Lowest level of a polyomino of 18 squares with free and hard walls

· · · · A · · ·
· · · B C D E ·
F G H I J K L M
N · · O P Q · ·
· · · · · R · ·

In the union of these 18 unit squares, a particle has the energy ∫|∇ψ|² + ∮αψ², so that ∂ψ/∂n + αψ = 0 on the boundary. Here α = ∞ (hard, ψ = 0) along the left of B, the top of B and the top of DE; and α = 0 (free, or Neumann) on every other wall. Bound the lowest eigenvalue λ, in the continuum. Then bound the probabilities of some well-occupied squares.

Bounds, including those on probabilities, are rounded outwards (lower ones down, upper ones up). Gaps and the probabilities' ranges come from the printed bounds.

Along a straight run of squares, the energy per unit probability is at least the lowest level of an interval with the same length and end coefficients.

direction | runs | length | α at the ends | level ≥
along x | A, N, R | 1 | 0, 0 | 0
along x | BCDE | 4 | 0, ∞ | 0.1542
along x | FGHIJKLM | 8 | 0, 0 | 0
along x | OPQ | 3 | 0, 0 | 0
along y | ACJP | 4 | 0, 0 | 0
along y | BIO | 3 | 0, ∞ | 0.2741
along y | DKQR | 4 | 0, ∞ | 0.1542
along y | EL | 2 | 0, ∞ | 0.6168
along y | FN | 2 | 0, 0 | 0
along y | G, H, M | 1 | 0, 0 | 0

No square's two runs are cheaper than A's, so slicing gives only λ ≥ 0.

From above, try a piecewise bilinear ψ with these corner values:

 ·  ·  ·  ·  0  0  ·  ·  ·
 ·  ·  ·  0  0  0  0  0  ·
19 16 10  0  1  1  1  1  1
19 17 10  4  2  2  1  1  1
20 20  ·  3  3  2  2  ·  ·
 ·  ·  ·  ·  ·  2  2  ·  ·

Summed over A to R, ∫|∇ψ|² = (0 + 4 + 6 + 6 + 6 + 40 + 256 + 424 + 48 + 6 + 4 + 0 + 0 + 34 + 10 + 4 + 4 + 0)/6 = 142 and ∫ψ² = (0 + 4 + 12 + 12 + 12 + 11362 + 6448 + 1504 + 132 + 84 + 58 + 36 + 36 + 13012 + 328 + 184 + 112 + 144)/36 = 930. So λ ≤ 71/465 ≤ 0.1527.

Hersch's method gives each shared edge its own number p, and adds p∫ψ² over that edge to the energy on one side and −p∫ψ² on the other, which changes nothing in total. Each square then separates into intervals with these Robin coefficients at their ends (α at walls), and λ is at least the lowest square's level. The table gives each interval's two coefficients and its ground state, with rounded constants and coordinates measured within the square, and adds up the exact levels, each rounded down.

square | x ends: ground state | y ends: ground state | level ≥
A | (0, 0): 1 | (0.1, 0): cos(0.311(1−y)) | 0.0967
B | (∞, −0.18): sin(1.45x) | (−1.59, ∞): sinh(1.41(1−y)) | 2.0939 − 1.9929 = 0.1010
C | (0.18, 0.85): cos(0.931x − 0.19) | (−0.56, −0.1): cosh(0.874(1−y) − 0.11) | 0.8666 − 0.7642 = 0.1024
D | (−0.85, 0.23): cosh(1.01(1−x) + 0.23) | (−0.6, ∞): sin(1.05(1−y)) | −1.0118 + 1.1083 = 0.0965
E | (−0.23, 0): cosh(0.499(1−x)) | (−0.88, ∞): sin(0.593(1−y)) | −0.2488 + 0.3514 = 0.1026
F | (0, 0.21): cos(0.443x) | (−0.1, 0): cosh(0.322(1−y)) | 0.1960 − 0.1035 = 0.0925
G | (−0.21, 0.4): cos(0.316x + 0.59) | (0, 0): 1 | 0.0996
H | (−0.4, 0.87): sin(0.325(1−x) + 0.36) | (0, 0): 1 | 0.1053
I | (−0.87, 0.18): cosh(1.04(1−x) + 0.18) | (0.13, 1.59): cos(1.09y − 0.12) | −1.0785 + 1.1860 = 0.1075
J | (−0.18, 0.2): sinh(0.126(1−x) + 0.74) | (−0.28, 0.56): sin(0.336(1−y) + 0.54) | −0.0159 + 0.1126 = 0.0967
K | (−0.2, 0.42): cos(0.356x + 0.51) | (−0.39, 0.6): sinh(0.150(1−y) + 0.26) | 0.1266 − 0.0225 = 0.1041
L | (−0.42, −0.1): cosh(0.758(1−x) − 0.13) | (0, 0.88): cos(0.820y) | −0.5739 + 0.6730 = 0.0991
M | (0.1, 0): cos(0.311(1−x)) | (0, 0): 1 | 0.0967
N | (0, 0): 1 | (0, 0.1): cos(0.311y) | 0.0967
O | (0, 0.25): cos(0.480x) | (0, −0.13): cosh(0.369y) | 0.2304 − 0.1359 = 0.0945
P | (−0.25, 0.13): cosh(0.398(1−x) + 0.34) | (0, 0.28): cos(0.506y) | −0.1588 + 0.2557 = 0.0969
Q | (−0.13, 0): cosh(0.369(1−x)) | (−0.1, 0.39): cos(0.478y + 0.21) | −0.1359 + 0.2285 = 0.0926
R | (0, 0): 1 | (0, 0.1): cos(0.311y) | 0.0967

Hence λ ≥ 0.0925, set by F. Subdividing tightens this. Each row below uses the optimal p on its grid for the lower bound, and Rayleigh–Ritz with piecewise biquadratic functions for the upper one. Graded parts grow as 1:3:5:… from both ends.

parts per side | numbers p | functions | lower | upper | gap/upper | time
1 | 22 | 91 | 0.0971 | 0.1309 | 26% | 9 ms
2 equal | 116 | 327 | 0.1051 | 0.1268 | 17% | 20 ms
4 graded | 520 | 1231 | 0.1129 | 0.1226 | 7.9% | 60 ms
8 graded | 2192 | 4767 | 0.1167 | 0.1209 | 3.5% | 0.2 s
16 graded | 8992 | 18751 | 0.1184 | 0.1202 | 1.5% | 1.0 s

Add a potential ±v where the ground state has probability P. As a trial state it gives λ(±v) ≤ λ ± vP, so with λ ≤ 0.1202, Hersch's lower bounds on λ(+v) and λ(−v) confine P.

place | v | λ(+v) ≥ | λ(−v) ≥ | proved range of P | best trial state
N | 0.1 | 0.1514 | 0.0802 | 31.2% to 40.0% | 36.1%
F | 0.1 | 0.1476 | 0.0861 | 27.4% to 34.1% | 31.1%
G | 0.2 | 0.1544 | 0.0766 | 17.1% to 21.8% | 19.4%
H | 0.2 | 0.1304 | 0.1033 | 5.1% to 8.5% | 6.5%